Particular solutions in a notched heptagon

The vertices are A(0, 0), B(5, 0), C(7, 2), D(8, 8), E(3, 5), F(4, 8) and G(0, 4), anticlockwise. Enclose the lowest eigenvalues of the continuum −∇² with hard walls.

Bounds are rounded outwards (lower ones down, upper ones up), and the relative error ε is rounded up.

In polar coordinates about a corner, with θ = 0 on the next side and continuous across the polygon, write [ν] = J_ν(0.734r) sin νθ. If ν is a multiple of 180°/angle, this vanishes on both adjacent sides. The sum u of the terms below solves −∇²u = 0.734²u exactly, and is fitted to be small on the walls. Every fit starts from an accurate finite-element estimate of the level.

corner | angle | terms | r, θ at (3.5, 2.5) | value there
A | 90° | −4.73[2] | 4.301, 35.5° | −2.170
B | 135° | 1.46[4/3] − 0.8[8/3] | 2.915, 76.0° | 0.838
C | 144.46° | 1.17[1.246] + 0.53[2.492] − 2.39[3.738] | 3.536, 91.3° | 0.501
D | 49.57° | −0.21[3.631] | 7.106, 19.7° | −0.080
E | 319.40° | 0.89[0.564] − 0.86[1.127] + 0.32[1.691] + 0.64[2.254] − 0.81[2.818] − 1.06[3.381] − 1.86[3.945] | 2.550, 209.7° | 1.036
F | 26.57° | 5.99[6.776] | 5.523, 39.8° | −0.129
G | 135° | 2[4/3] + 1.89[8/3] | 3.808, 66.8° | 1.004

side | u at its midpoint, corner by corner | proved bound on its size along the side
AB | −0.7093 − 0.0012 + 0.1937 − 0.7157 + 1.2376 = 0.0051 | 0.017
BC | −0.3518 − 0.0330 + 0.2722 + 0.4376 − 0.3159 = 0.0091 | 0.0094
CD | 1.3639 − 0.2261 − 0.3546 − 0.0444 − 0.7395 = −0.0007 | 0.017
DE | 1.3234 − 0.4665 − 0.1682 − 0.0003 − 0.6801 = 0.0083 | 0.018
EF | 0.3654 − 0.4026 + 0.1422 + 0.0399 − 0.1466 = −0.0017 | 0.012
FG | −0.4833 − 0.2644 + 0.5685 + 0.0606 + 0.1174 = −0.0012 | 0.0090
GA | 0.3925 − 0.5762 + 0.0041 − 0.3303 + 0.5100 = 0.0001 | 0.0088

On the disc of radius 2.5 about (3.5, 2.5), the angular mean of u is 1.000 J₀(0.734r), whose square integrates to 1.000²π×2.5²(J₀² + J₁²), with J₀ = 0.320 and J₁ = 0.582 at the rim. So ‖u‖ ≥ 2.94. Then ε = (wall maximum)√area/‖u‖ ≤ 0.018√43/2.94 ≤ 0.041, and Moler–Payne puts a level between 0.734²/(1 ± ε), in [0.517, 0.562]. It is λ₁, since finite elements prove λ₂ ≥ 1.06. Longer sums, with the wavenumber refitted, give:

terms | relative error ε | lower | upper | time
24 | 0.017 | 0.533 | 0.553 | 0.4 s
32 | 0.0081 | 0.5383 | 0.5472 | 0.6 s
40 | 0.0016 | 0.5418 | 0.5436 | 0.7 s
48 | 0.00099 | 0.5421 | 0.5433 | 0.8 s

With one corner left out and all 40 terms placed at the others, ε is useless without E (ν = 0.564), 0.032 without C (ν = 1.246), 0.025 without B (ν = 4/3), 0.022 without G (ν = 4/3), 0.0025 without A (ν = 2), 0.0021 without D (ν = 3.631) and 0.0017 without F (ν = 6.776).

Higher levels are enclosed in the same way, and numbered by finite-element bounds on their neighbours.

level | the one before ≤ | the next ≥ | ε, 48 terms | enclosure
2 | 0.543 | 1.52 | 0.00035 | 1.07489 to 1.07566
3 | 1.08 | 1.81 | 0.0033 | 1.546 to 1.557
4 | 1.56 | 2.30 | 0.0021 | 1.8489 to 1.8567